Bosons with frustrated hopping on the square lattice with diagonals at filling 1

Each site of the infinite square lattice with diagonals (both diagonals of every square are bonds) holds any number of bosons, n = b†b. A site has 4 side bonds and 4 diagonal bonds.
H = Σ_side K_ij + 2 Σ_diagonal K_ij + Σ u_i, with K_ij = b_i†b_j + h.c. and u = 20n(n − 1).
Bound e, the lowest energy per site at mean density ⟨n⟩ = 1.

Bounds and percentage ranges are rounded outwards (lower ends down, upper ends up). Gaps and other percentages come from the printed numbers.

Anderson's bound writes H as a sum of overlapping cluster Hamiltonians h, each at least its lowest level. A chemical potential handles the density: replacing u by v = u − n shifts e by −1. Each h conserves N = Σ n, so small N can be diagonalized (levels at or near the minimum are rounded down, to certified floors). For the tail of large N, h is bounded by a sum of one-site floors, since ±K_ij ≤ n_i + n_j.
A side bond has h = K₁₂ + (1/12)(v₁ + v₂). On |0, 2⟩, |1, 1⟩, |2, 0⟩ it is [19/6, √2, 0; √2, −1/6, √2; 0, √2, 19/6]. For N = 0…2 the lowest levels are 0, −1.083, −1.1035. For whole n the floor is (5/3)n² − 2.75n ≥ 2n − 37/12 on each end, so h ≥ 2N − 37/6, which is at least −0.1667 from N = 3 on.
A diagonal bond has 2 times the h of a side bond.
So e ≥ 1 + 2 × (−1.1035) + 2 × (−2.207) ≥ −5.621.

Trial states bound e from above. The best Gutzwiller product of one-site states that was found has probabilities P(0), P(1), … ≈ 0.041, 0.919, 0.040, <0.001, … with |⟨b⟩| = 0.47; its phases are optimized over a 2-site cell. From its unrounded amplitudes, on-site energy 1.63 and hopping −1.764 give e ≤ −0.134. Products of clusters of 2 sites, holding 1/4 of the diagonal bonds, give −0.268. Those of 3 sites, holding 1/3 of the diagonal bonds, give −0.316. Those of 4 and 2 sites, holding 5/12 of the diagonal bonds, give −0.372.

In the table, a cluster's bonds first have equal weights within a class, each with its share of its ends. Then each u, n and bond gets its own weight. The chemical potential is optimized for every entry. Sectors up to the listed N are certified one by one. A 4-clique is four mutually bonded sites, and also counts as two triangles on one bond. An asterisk means that the tail's floor is reached, so a higher N could do better. Gaps from the reweighted bounds to −0.372 are relative to T = 1.55, the size of the hopping energy in the cluster product.
clusters | sites | N ≤ | states in the largest sector | e ≥ (equal) | e ≥ (reweighted) | gap | seconds
bonds | 2, 2 | 24 | 25 | −5.621 | −5.621 | 339% | 0.2
pairs of adjacent bonds of one class | 3, 3 | 6 | 28 | −4.481 | −4.321 | 255% | 0.2
triangles | 3 | 12 | 91 | −3.407 | −3.061* | 173% | 0.5
4-cliques | 4 | 8 | 165 | −2.865 | −2.865 | 161% | 0.1
two triangles on one bond | 4, 4, 4 | 16 | 969 | −2.893 | −2.219* | 119% | 13

For the two triangles on one bond, leaving the weights of n, of u or of the bonds unoptimized gives −2.543, −2.800 or −2.795. With all weights free, also making equivalent sites agree on every P(n) up to n = 4 gives −2.198. Thus −2.198 ≤ e ≤ −0.372, and the Gutzwiller bound is too high by 15% to 134% of T.

With the hopping scaled by s, using reweighted two triangles on one bond:
s | e ≥ | Gutzwiller e ≤ | its largest |⟨b⟩|
1/4 | −0.146 | 0.000 | 0
1/2 | −0.571 (limited by the tail) | 0.000 | 0
3/4 | −1.266 (limited by the tail) | 0.000 | 0
5/4 | −3.373 (limited by the tail) | −0.827 | 0.67
3/2 | −4.712 (limited by the tail) | −1.868 | 0.76
2 | −7.754 (limited by the tail) | −4.508 | 0.85
As e is concave in s, the true hopping energy at s = 1 is at least (−7.754 + 0.372)/1 = −7.382 and at most (−0.372 + 0.146)/0.75 < −0.301.